A one-dimensional cluster A₄B₂ with contact forces

The real line holds four bosons A of mass 2 and two bosons B of mass 3. H = Σpᵢ²/2mᵢ + Σgᵢⱼδ(xᵢ − xⱼ) over 15 pairs (ħ = 1), where g(AA) = −2, g(AB) = −1 and g(BB) = −1. Is A₄B₂ stable, and where is the bottom E of its spectrum?

Decimal bounds, including those on the margin of stability, are rounded outwards (lower ones down, upper ones up). Percentages come from the printed bounds.

A pair of reduced mass μ has the cusp exp(−κ|x|), with κ = −μg: κ(AA) = 2 × 1 = 2, κ(AB) = 1 × 6/5 = 6/5 and κ(BB) = 1 × 3/2 = 3/2. So A₂ is bound at −½ × 2 × 2 = −2, AB is bound at −½ × 6/5 × 1 = −3/5 and B₂ is bound at −½ × 3/2 × 1 = −3/4.

Hall–Post: the internal kinetic energy is the sum of the pairs' relative ones with weights (mᵢ + mⱼ)/14, and each weight divides that pair's energy. That gives E ≥ −6 × 2/(2/7) − 8 × (3/5)/(5/14) − (3/4)/(3/7) = −5719/100 = −57.1900.

Barta: E is at least the least Hψ/ψ of any positive ψ. The product ψ of the 15 cusps cancels every δ, and decays in each gap at the rate a = Σκ of the pairs spanning it. With vᵢ = −∂ᵢ ln ψ/mᵢ, the nine orderings up to reflection have
ordering | a | v | Hψ/ψ = −Σ½mv² | probability
AAAABB | 42/5, 64/5, 66/5, 48/5, 63/10 | −21/5, −11/5, −1/5, 9/5, 11/10, 21/10 | −3419/100 | 0.1846
AAABAB | 42/5, 64/5, 66/5, 123/10, 63/10 | −21/5, −11/5, −1/5, 3/10, 3, 21/10 | −3827/100 | 0.1441
AAABBA | 42/5, 64/5, 66/5, 123/10, 42/5 | −21/5, −11/5, −1/5, 3/10, 13/10, 21/5 | −4283/100 | 0.1081
AABAAB | 42/5, 64/5, 143/10, 123/10, 63/10 | −21/5, −11/5, −1/2, 1, 3, 21/10 | −3947/100 | 0.1330
AABABA | 42/5, 64/5, 143/10, 123/10, 42/5 | −21/5, −11/5, −1/2, 1, 13/10, 21/5 | −4403/100 | 0.0997
AABBAA | 42/5, 64/5, 143/10, 64/5, 42/5 | −21/5, −11/5, −1/2, 1/2, 11/5, 21/5 | −4571/100 | 0.0479
ABAAAB | 42/5, 123/10, 143/10, 123/10, 63/10 | −21/5, −13/10, −1, 1, 3, 21/10 | −3779/100 | 0.1384
ABAABA | 42/5, 123/10, 143/10, 123/10, 42/5 | −21/5, −13/10, −1, 1, 13/10, 21/5 | −847/20 | 0.0519
BAAAAB | 63/10, 123/10, 143/10, 123/10, 63/10 | −21/10, −3, −1, 1, 3, 21/10 | −3323/100 | 0.0923
The least value, in AABBAA, proves E ≥ −4571/100 = −45.7100. The probabilities go as 1/Πa, halved for AABBAA, ABAABA and BAAAAB with no separate mirror image, and averaging with their unrounded values gives E ≤ −38.7805.

The v need not be a gradient. Squaring ∂ᵢ + mᵢvᵢ proves E ≥ −max Σ½mv² whenever the separation speeds of two neighbours, before and after their exchange, add up to at least −2g: 4 for AA, 2 for AB and 2 for BB. The optimum rounds to this, with v reversed and negated in mirror images.
ordering | v | Σ½mv²
AAAABB | −4.4, −2.4, −0.4, 1.6, 1.37, 2.37 | 39.0807
AAABAB | −4.27, −2.27, −0.27, 0.41, 2.64, 2.37 | 39.1058
AAABBA | −4.17, −2.17, −0.17, 0.43, 1.43, 3.7 | 39.1614
AABAAB | −4.14, −2.14, −0.56, 0.76, 2.76, 2.42 | 39.1694
AABABA | −4.03, −2.03, −0.52, 0.88, 1.45, 3.79 | 39.05965
AABBAA | −3.93, −1.93, −0.5, 0.5, 1.93, 3.93 | 39.0896
ABAAAB | −4.02, −1.54, −1.12, 0.88, 2.88, 2.47 | 39.19235
ABAABA | −3.9, −1.49, −1, 1, 1.49, 3.9 | 39.0803
BAAAAB | −2.52, −3, −1, 1, 3, 2.52 | 39.0512
In AAAABB, for instance, AA has 2 × 2 = 4, AB has −0.23 + 2.23 = 2 with AAABAB and BB has 2 × 1 = 2. Hence E ≥ −39.19235.

For an upper bound, let the rate in a gap depend freely on the two groups that it separates: a = 8.2 for A–A₃B₂, 7 for B–A₄B, 12.7 for A₂–A₂B₂, 12.6 for AB–A₃B, 10.7 for B₂–A₄, 13.6 for A₃–AB₂ and 14.4 for A₂B–A₂B.
ordering | probability | v | Σ½mv² | contacts Σga
AAAABB | 0.1659 | −4.1, −2.25, −0.45, 1.45, 37/30, 7/3 | 34.63 | −16.4 − 25.4 − 27.2 − 10.7 − 7 = −86.7
AAABAB | 0.1409 | −4.1, −2.25, −0.45, 1/3, 2.8, 7/3 | 38.25 | −16.4 − 25.4 − 13.6 − 12.6 − 7 = −75
AAABBA | 0.1203 | −4.1, −2.25, −0.45, 1/3, 22/15, 4.1 | 42.28 | −16.4 − 25.4 − 13.6 − 12.6 − 8.2 = −76.2
AABAAB | 0.1331 | −4.1, −2.25, −17/30, 0.9, 2.8, 7/3 | 39.17 | −16.4 − 12.7 − 14.4 − 25.2 − 7 = −75.7
AABABA | 0.1136 | −4.1, −2.25, −17/30, 0.9, 22/15, 4.1 | 43.20 | −16.4 − 12.7 − 14.4 − 12.6 − 8.2 = −64.3
AABBAA | 0.0563 | −4.1, −2.25, −17/30, 17/30, 2.25, 4.1 | 44.71 | −16.4 − 12.7 − 14.4 − 12.7 − 16.4 = −72.6
ABAAAB | 0.1341 | −4.1, −22/15, −0.9, 0.9, 2.8, 7/3 | 37.66 | −8.2 − 12.6 − 28.8 − 25.2 − 7 = −81.8
ABAABA | 0.0572 | −4.1, −22/15, −0.9, 0.9, 22/15, 4.1 | 41.69 | −8.2 − 12.6 − 28.8 − 12.6 − 8.2 = −70.4
BAAAAB | 0.0786 | −7/3, −2.8, −0.9, 0.9, 2.8, 7/3 | 33.63 | −7 − 25.2 − 28.8 − 25.2 − 7 = −93.2
The unrounded entries give E ≤ −38.9687, and sums of 3, 8 and 24 such functions, which lack in–out correlation between identical particles, give −38.9808, −39.0011 and −39.0124 (0.66 s).

Against E ≤ −39.0124, relative gaps are 47% for Hall–Post, 17% for Barta and 0.27% for the unrounded v, whose bound is −39.1168 (20 ms). Uncertified, the optimum's multipliers (and the trial state) give probability 0.151 (0.162) to AAAABB, 0.137 (0.141) to AAABAB and 0.131 (0.133) to AABAAB, the trial state's three likeliest orderings, while ⟨δ⟩ is 3.92 (3.90) for AA, 3.46 (3.46) for AB and 3.46 (3.48) for BB.

The same bound on the fragments gives thresholds of at least −27.8255 for B + A₄B, −83/4 for B₂ + A₄, at least −19.7976 for A + A₃B₂, at least −13.1140 for AB + A₃B, at least −10.5975 for A₃ + AB₂, at least −10.2888 for A₂ + A₂B₂ and at least −8.2110 for A₂B + A₂B. So A₄B₂ is stable, by at least 11.1869, or about 29% of |E|.